Cutting coronene into fragments: lower bounds in the Hubbard model

The molecule is C₂₄H₁₂, with the SMILES c1cc2ccc3ccc4ccc5ccc6ccc1c1c2c3c4c5c61. Its 24 carbons, numbered in that order, have one π orbital each, and the 30 bonds are 1–2–…–24, 1–18, 3–20, 6–21, 9–22, 12–23, 15–24 and 19–24. The Hamiltonian is H = −t Σ hᵢⱼ + U Σ nᵢ↑nᵢ↓, where hᵢⱼ = Σσ (c†ᵢσ cⱼσ + h.c.) hops along a bond. Here t = 1 and U = 6, so energies are in units of t.

We bound E₀, the lowest energy of this finite lattice model with 24 π electrons, using interacting pieces of at most six atoms.

Bounds are rounded outwards (lower ones down, upper ones up). Gaps and percentages come from the printed numbers.

From above, the best determinant found, which breaks spin symmetry with |n↑ − n↓| up to 0.89, gives −9.589 and a matrix-product state of bond dimension 300 gives E₀ ≤ −11.844, with a hopping energy of −22.0. For a lower bound, put xᵢ = nᵢ − 1 and qᵢ = xᵢ²/2. Since Σxᵢ = 0, the on-site terms equal 6Σqᵢ. If H is cut into pieces, E₀ is at least the sum of their lowest eigenvalues, each taken over all electron numbers N and spins S (Anderson's bound).

Start with the hexagons. Each term is shared equally among those of the seven pieces that contain it. Like pieces share a row.

piece | how many | N, S | energy ≥
−(h₁₂ + h₁,₁₈ + h₂₃) − (1/2)(h₃,₂₀ + h₁₈,₁₉ + h₁₉,₂₀) + 6(q₁ + q₂) + 3(q₃ + q₁₈) + 2(q₁₉ + q₂₀) | 6 | 6, 0 | −2.440
−(1/2)(h₁₉,₂₀ + h₁₉,₂₄ + h₂₀,₂₁ + h₂₁,₂₂ + h₂₂,₂₃ + h₂₃,₂₄) + 2(q₁₉ + q₂₀ + q₂₁ + q₂₂ + q₂₃ + q₂₄) | 1 | 6, 0 | −1.835

So E₀ ≥ −6×2.440 − 1.835 = −16.475. The pieces' ground states disagree: ⟨h₁₉,₂₀⟩ is 1.06 in {19, 20, 21, 22, 23, 24} but 1.29 in {1, 2, 3, 18, 19, 20} (the symmetry-averaged trial state has 0.64), and ⟨q₁₉⟩ is 0.096 in {1, 2, 3, 18, 19, 20} but 0.111 in {19, 20, 21, 22, 23, 24} (the trial state has 0.079). Moving a little of a term to the piece where it contributes the higher energy raises the sum.

The next table tunes the shares, then adds a free-electron piece that spans the whole graph (its minimum is −Σ|one-electron levels|), and then lets overlapping pieces trade terms Sᵢ·Sⱼ, xᵢxⱼ and longer hops that cancel in the sum.

pieces | how many | atoms in each | equal | tuned | free piece | trades | gap/hopping energy | seconds
bonds | 30 | 2 | −34.14 | −33.98 | −27.18 | −27.18 | 70% | 0.5
stars (an atom and its neighbours) | 24 | 3–4 | −19.07 | −15.57 | −15.57 | −15.48 | 17% | 1.5
connected triples | 48 | 3 | −21.89 | −19.19 | −19.13 | −19.11 | 33% | 1.5
hexagons | 7 | 6 | −16.48 | −16.17 | −16.17 | −16.15 | 20% | 5.9
connected sets of four | 90 | 4 | −21.18 | −15.23 | −15.23 | −14.75 | 13% | 9.5
bonds with all their neighbours | 30 | 4–6 | −18.33 | −14.41 | −14.41 | −13.97 | 9.7% | 22

For the bonds with all their neighbours, the three steps remove 60%, 0% and 7% of the equal shares' gap. The stars end above the hexagons, although the latter have up to six atoms.

Here is a whole certificate on the bonds with all their neighbours, with the shares from the column “tuned” rounded. Six pieces are left with no terms. Copies are images under the symmetries of H. A piece's slack is its mean in the symmetry-averaged trial state less its bound.

piece | copies | N, S | energy ≥ | slack
−0.45h₁₂ − 0.65h₂₃ − 0.3h₃₄ − 0.25h₃,₂₀ + 0.65q₁ + 4.6q₂ + 2.85q₃ + 0.4q₄ − 0.05q₂₀ | 12 | 5, 1/2 | −0.793 | 0.125
−0.1h₁₂ − 0.05(h₁,₁₈ + h₂₃) + 0.35(q₁ + q₂) | 6 | 4, 0 | −0.151 | 0.036
−0.25(h₃,₂₀ + h₆,₂₁ + h₁₉,₂₀ + h₂₁,₂₂) − 0.5h₂₀,₂₁ + 0.15(q₃ + q₆) + 0.1(q₁₉ + q₂₂) + 2.95(q₂₀ + q₂₁) | 6 | 6, 0 | −0.686 | 0.162

So E₀ ≥ −12×0.793 − 6×0.151 − 6×0.686 = −14.538. The slacks of all copies add up to 2.688, which is this certificate's gap up to rounding, and 56% of that lies in the piece on {1, 2, 3, 4, 20} and its images. The best entry in the table of all the cuts gives −13.97 ≤ E₀ ≤ −11.844.